Bounds on BeLiH⁶⁺ (isosceles triangle with apex angle 120°, R = 1 bohr) carried over from other molecules

Two electrons move in the continuum around fixed nuclei: Li and H are each a distance R from Be, at an angle of 120°, where R = 1. In atomic units Ĥ = h₁ + h₂ + 1/r₁₂, with h = −∇²/2 − 3/r_Li − 4/r_Be − 1/r_H. Energies omit the nuclear repulsion, 4/1 + 12/1 + 3/1.732 ≈ 17.732. The point group is Cs, with Li at (0.70, 0, 0), Be at (−0.29, −0.16, 0) and H at (−0.92, 0.62, 0). How well do certified results for other charges and sizes bound the energy E of its lowest singlet and triplet, with no new integral?

Bounds are rounded outwards (lower ones down, upper ones up), with L/κ and its weighted sum rounded down. Percentages come from the printed numbers.

Let another molecule have the certified lower bound L, and fit on some of these centres when enlarged κ times. Scaling gives κT − ΣZ/r + 1/r₁₂ ≥ L/κ with its charges Z, where T is the kinetic energy. From a library of solved molecules of comparable charge and size, a linear program picks some, with weights w that use no more repulsion than Ĥ has (Σw ≤ 1), and leave a share t = 1 − Σwκ ≥ 0 of T. If charges totalling z are still missing, they and tT are bounded like a hydrogenic atom, which costs z²/t for singlets and 5z²/(8t) for triplets. Then E is at least Σ wL/κ less that cost. Each row names a molecule, its charges and the centres that it is put on, and κ is the first two centres' distance here over that in the molecule (rounded up if irrational).

singlets of diatomics | L | κ | Z at Li | Z at Be | Z at H | L/κ | w
Be₂⁶⁺ (4, 4) on Li, Be | −23.854 | 1/1 = 1 | 4 | 4 | 0 | −23.854 | 0.75
Be₂⁶⁺ (4, 4) on Be, H | −23.854 | 1/1 = 1 | 0 | 4 | 4 | −23.854 | 0.25
weighted sum |  | 1 | 3 | 4 | 1 | −23.8540 | 1

No charge is missing, so E ≥ −23.8540.

singlets of up to three centres | L | κ | Z at Li | Z at Be | Z at H | L/κ | w
LiHeH⁴⁺ (2, 3, 1) on Li, Be, H | −12.260 | 1/1.25 = 0.8 | 2 | 3 | 1 | −15.325 | 5/37
Li₃⁷⁺ (3, 3, 3) on Li, Be, H | −16.065 | 1/1.5 = 2/3 | 3 | 3 | 3 | −24.098 | 8/37
BLiH⁷⁺ (3, 5, 1) on Li, Be, H | −32.299 | 1/0.8 = 1.25 | 3 | 5 | 1 | −25.840 | 8/37
LiHe³⁺ (3, 2) on Be, Li | −10.109 | 1/1.5 = 2/3 | 2 | 3 | 0 | −15.164 | 9/37
CB⁹⁺ (6, 5) on Be, Li | −51.191 | 1/0.6 = 5/3 | 5 | 6 | 0 | −30.715 | 7/37
weighted sum |  | 1 | 3 | 4 | 1 | −22.3679 | 1

No charge is missing, so E ≥ −22.3679. From above, the library's best singlet trial function for this shape, that of BLiH⁷⁺ (3, 5, 1) on Li, Be, H, with κ = 1.25, has T ≤ 21.469, 1/r₁₂ ≤ 2.725 and Σ1/r ≥ 2.788 at Li, 9.136 at Be and 2.443 at H, so E ≤ 21.469/1.25² + (2.725 − 3·2.788 − 4·9.136 − 2.443)/1.25 ≤ −21.960.

triplets of diatomics | L | κ | Z at Li | Z at Be | Z at H | L/κ | w
Be₂⁶⁺ (4, 4) on Li, Be | −22.842 | 1/1 = 1 | 4 | 4 | 0 | −22.842 | 0.75
Be₂⁶⁺ (4, 4) on Be, H | −22.842 | 1/1 = 1 | 0 | 4 | 4 | −22.842 | 0.25
weighted sum |  | 1 | 3 | 4 | 1 | −22.8420 | 1

No charge is missing, so E ≥ −22.8420.

triplets of up to three centres | L | κ | Z at Li | Z at Be | Z at H | L/κ | w
Li₃⁷⁺ (3, 3, 3) on Li, Be, H | −15.716 | 1/1.5 = 2/3 | 3 | 3 | 3 | −23.574 | 1/6
BLiH⁷⁺ (3, 5, 1) on Li, Be, H | −27.082 | 1/0.8 = 1.25 | 3 | 5 | 1 | −21.666 | 0.25
Be₂Li⁹⁺ (4, 4, 3) on Li, Be, H | −30.391 | 1/0.8 = 1.25 | 4 | 4 | 3 | −24.313 | 1/12
LiHe³⁺ (3, 2) on Be, Li | −9.062 | 1/1.5 = 2/3 | 2 | 3 | 0 | −13.593 | 13/36
CB⁹⁺ (6, 5) on Be, Li | −46.157 | 1/0.6 = 5/3 | 5 | 6 | 0 | −27.695 | 5/36
weighted sum |  | 1 | 3 | 4 | 1 | −20.1267 | 1

No charge is missing, so E ≥ −20.1267. From above, the library's best triplet trial function for this shape, that of BLiH⁷⁺ (3, 5, 1) on Li, Be, H, with κ = 1.25, has T ≤ 19.585, 1/r₁₂ ≤ 1.233 and Σ1/r ≥ 4.563 at Li, 6.435 at Be and 2.029 at H, so E ≤ 19.585/1.25² + (1.233 − 3·4.563 − 4·6.435 − 2.029)/1.25 ≤ −19.645.

Solving this system directly shows the losses. In brackets is each bound's distance from the direct upper bound, relative to the ionization energy (the ion's ground energy, from a separate trial function, less this level's upper bound: −12.121 + 22.057 = 9.936 for ¹A′, −12.121 + 19.799 = 7.678 for ³A′):

spin | direct enclosure | direct, without electron repulsion | carried lower bounds | carried upper bound
singlet | [−22.057320, −22.057201] | −24.246 (22%) | −23.8540 (18%), −22.3679 (3.1%) | −21.960 (0.98%)
triplet | [−19.799923, −19.799809] | −20.818 (13%) | −22.8420 (40%), −20.1267 (4.3%) | −19.645 (2.0%)

The carried bounds alone put the triplet at least 1.8333 above the singlet.